Closed-walk bounds for the Γ-matrix Kitaev model on a 4/9-depleted body-centred cubic lattice, K = (1, 1, 1, 1)

Spins 3/2, each with five anticommuting Hermitian matrices Γ that square to 1, sit on an infinite body-centred cubic lattice with 4/9 of its sites removed. Its 3D cell has five sites (A1, A2, B1, B2, C), and B1(−1,0,0) is B1 shifted by (−1,0,0) cells. Each cell's nine bonds form four symmetry classes:
class 1, K₁ = 1: A1–B1, A1–B1(−1,0,0), A2–B2, A2–B2(1,0,0) (making chains)
class 2, K₂ = 1: A1–B2, A2–B1 (making dimers)
class 3, K₃ = 1: A1–A2(0,0,1) (making dimers)
class 4, K₄ = 1: A1–C(0,−1,1), A2–C (making three-site paths)
A site uses a different Γ for each of its bonds in H = Σ K ΓᵢΓⱼ. Bound the ground-state energy per site, e, without assuming a flux sector.

Bounds are rounded outwards (lower ones down, upper ones up). Gaps come from the printed bounds.

Kitaev's mapping turns H into free Majorana fermions with conserved bond signs uᵢⱼ = −uⱼᵢ = ±1. For the best signs, e = −⟨|ε|⟩/2, averaged over the eigenvalues ε of Mᵢⱼ = iKuᵢⱼ. Row sums show |ε| ≤ 5. The moments μₙ = ⟨εⁿ⟩ count closed walks, and odd loops cancel against their reverses. Let w₁, w₂, w₃, w₄, w₅, w₆, w₇ be the mean product of iu around these loops, from −1 (π flux) to 1:
w₁: A1–B1–A2–B2, two squares a cell
w₂: A1–B1–A2–B2–A2(−1,0,0)–B1(−1,0,0), two hexagons a cell
w₃: A1–B1–A1(1,0,0)–A2(1,0,1)–B2(1,0,1)–A2(0,0,1), one hexagon a cell
w₄: A1–B2–A2–B1–A1(1,0,0)–A2(1,0,1)–B2(1,0,1)–A2(0,0,1), four octagons a cell
w₅: A1–B2–A2–B2(1,0,0)–A1(1,0,0)–A2(1,0,1)–B2(1,0,1)–A2(0,0,1), two octagons a cell
w₆: A1–B1–A1(1,0,0)–B2(1,0,0)–A2–B2–A2(−1,0,0)–B1(−1,0,0), two octagons a cell
w₇: A1–B1–A1(1,0,0)–C(1,−1,1)–A2(1,−1,1)–B2(1,−1,1)–A2(0,−1,1)–C(0,−1,1), one octagon a cell
With ΣK² = 5 at A1, 3 at B1 and 2 at C,
  μ₂ = 18/5
  μ₄ = 126/5 + (16/5)w₁
  μ₆ = 1038/5 + (288/5)w₁ + (24/5)w₂ + (12/5)w₃
  μ₈ = 9286/5 + (4032/5)w₁ + (608/5)w₂ + 64w₃ + (64/5)w₄ + (32/5)w₅ + (32/5)w₆ + (16/5)w₇

Per cell, M maps the amplitudes of three B and C sites onto only two A sites, so 1/5 of the modes are zero in every sector. Leaving those out makes μ₀ = 4/5. Cauchy–Schwarz gives e ≥ −√(μ₀μ₂)/2 ≥ −0.8486. An even polynomial that touches t = |ε| from above at 3/2 and 3 uses more:
  8019 + 6075t² − 432t⁴ + 16t⁶ − 13122t = (2t − 3)²(t − 3)²(99 + 36t + 4t²) ≥ 0.
Averaging gives 13122⟨|ε|⟩ ≤ 103602/5 − (2304/5)w₁ + (384/5)w₂ + (192/5)w₃, which is at most 106482/5, at w₁ = −1, w₂ = 1 and w₃ = 1. So e ≥ −17747/21870 > −0.8115.

For a trial sector, take u = 1 along each bond as listed, but −1 on A1–B1, A2(0,0,1)–B2(1,0,1), A1(0,0,1)–B2(0,0,1) and A2(0,0,1)–C(0,0,1), repeated by (2,0,0), (1,0,1) and (0,1,0). Then w₁ = −1, w₂ = 1, w₃ = 1, w₄ = −1, w₅ = 1, w₆ = −1 and w₇ = −1, and this sector has μ₄ = 22 and μ₆ = 786/5. Hölder's inequality gives e ≤ −√(μ₂³/μ₄)/2 ≤ −0.7281, and polynomials under |ε| of degree 8, 12 and 32 give −0.7888, −0.8014 and −0.8060. An uncertified band sum is −0.8061.

Any even polynomial above |ε| on [0, 5] bounds e from below once every loop is given its worst flux. A linear program picks one of each degree, and Sturm's theorem checks it. The last two columns describe the uncertified optimum, and like the gap they use the loop relations.
degree | loop types | e ≥ | with loop relations | relative gap to −0.8060 | touches at t | w₁, w₂, w₃, w₄
2 | 0 | −0.8486 | −0.8486 | 5.3% | 2.1 | –
4 | 1 | −0.8347 | −0.8347 | 3.6% | 2.0, 5.0 | −1
6 | 3 | −0.8107 | −0.8107 | 0.58% | 1.5, 2.8 | −1, 1, 1
8 | 7 | −0.8102 | −0.8098 | 0.47% | 1.5, 2.8, 5.0 | −1, 1, 1, −1
10 | 25 | −0.8095 | −0.8067 | 0.087% | 1.2, 2.1, 2.9 | −1, 1, 1, −1
12 | 80 | −0.8095 | −0.8066 | 0.074% | 1.2, 2.1, 2.9, 5.0 | −1, 1, 1, −1
Loops of types 1 and 4 merge into one of type 5, whose sign is their product. That relation requires −w₁ − w₄ − w₅ ≤ 1. Without the relations, the optimum at degree 8 has w₁ = −1, w₄ = −1 and w₅ = −1, which makes the left side 3.

The best lower bound is the table's entry for degree 12 with loop relations, from a separate polynomial that isn't printed. So −0.8066 ≤ e ≤ −0.8060. At degree 12 with the loop relations, w₁ ≥ −0.96 would force e ≥ −0.8058, so over 98% of those squares have π flux; and w₂ ≤ 0.94 would force e ≥ −0.8058, so over 97% of those hexagons have zero flux; and w₃ ≤ −0.26 would force e ≥ −0.8059, so over 37% of those hexagons have zero flux. Only w₁, w₂ and w₃ were tested in this way.